A sum of squares for two coupled anharmonic coordinates

(a) A particle in two dimensions has H = −∇² + V with V = 2x²y² + y⁴/2 + 9x² (ħ²/2m = 1). E₀ is its lowest energy. Enclose E₀ between a sum of squares and a Gaussian.
(b) As in (a), with V = 2x²y² + 2y⁴ + 9x².
(c) As in (a), with V = 2x²y² + 4y⁴ + 9x².

Bounds are rounded outwards (lower ones down, upper ones up). Gaps and percentages come from the rounded numbers as printed.

(a) For any real vector field W, H = ΣAᵢ†Aᵢ + U with Aᵢ = ∂ᵢ + Wᵢ and U = V + div W − |W|². So E₀ ≥ min U.

W = (x, y) has div W = 2 and |W|² = x² + y², so
  U = 2x²y² + y⁴/2 + 8x² − y² + 2
    = (1/2)(y² − 1)² + 2x²y² + 8x² + 3/2
and E₀ ≥ 3/2 = 1.5.

W = (3x, 2y/3) has div W = 11/3 and |W|² = 9x² + 4y²/9, so
  U = 2x²y² + y⁴/2 − 4y²/9 + 11/3
    = (1/2)(y² − 4/9)² + 2x²y² + 289/81
and E₀ ≥ 289/81 > 3.567.

Upper bound. Let ψ² be Gaussian with variances (α, β) and mean 0, so that its kinetic energy is 1/(4α) + 1/(4β). Here ⟨V⟩ = 2αβ + 3β²/2 + 9α. With α = 3/20 and β = 2/5, E₀ ≤ (5/3 + 5/8) + (3/25 + 6/25 + 27/20) = 2401/600 < 4.002.

So 3.567 ≤ E₀ ≤ 4.002, a gap of 11% of the zero-point energy. Numerically (uncertified) E₀ ≈ 3.9803. On the same scale the lower bounds 1.500 and 3.567 miss it by 62% and 10%, and the upper by 0.55%.

(b) W = (3x/2, 3y/2) has div W = 3 and |W|² = 9x²/4 + 9y²/4, so
  U = 2x²y² + 2y⁴ + 27x²/4 − 9y²/4 + 3
    = 2(y² − 9/16)² + 2x²y² + 27x²/4 + 303/128
and E₀ ≥ 303/128 > 2.36.

W = (3x, 4y/3) has div W = 13/3 and |W|² = 9x² + 16y²/9, so
  U = 2x²y² + 2y⁴ − 16y²/9 + 13/3
    = 2(y² − 4/9)² + 2x²y² + 319/81
and E₀ ≥ 319/81 > 3.93.

Upper bound. Here ⟨V⟩ = 2αβ + 6β² + 9α. With α = 1/6 and β = 1/4, E₀ ≤ (3/2 + 1) + (1/12 + 3/8 + 3/2) = 107/24 < 4.46.

So 3.93 ≤ E₀ ≤ 4.46, a gap of 12% of the zero-point energy. Numerically (uncertified) E₀ ≈ 4.427. On the same scale the lower bounds 2.36 and 3.93 miss it by 47% and 11%, and the upper by 0.75%.

(c) W = (2x, 2y) has div W = 4 and |W|² = 4x² + 4y², so
  U = 2x²y² + 4y⁴ + 5x² − 4y² + 4
    = 4(y² − 1/2)² + 2x²y² + 5x² + 3
and E₀ ≥ 3.

W = (3x, 3y/2) has div W = 9/2 and |W|² = 9x² + 9y²/4, so
  U = 2x²y² + 4y⁴ − 9y²/4 + 9/2
    = 4(y² − 9/32)² + 2x²y² + 1071/256
and E₀ ≥ 1071/256 > 4.18.

Upper bound. Here ⟨V⟩ = 2αβ + 12β² + 9α. With α = 3/20 and β = 1/5, E₀ ≤ (5/3 + 5/4) + (3/50 + 12/25 + 27/20) = 721/150 < 4.81.

So 4.18 ≤ E₀ ≤ 4.81, a gap of 13% of the zero-point energy. Numerically (uncertified) E₀ ≈ 4.757. On the same scale the lower bounds 3.00 and 4.18 miss it by 37% and 12%, and the upper by 1.1%.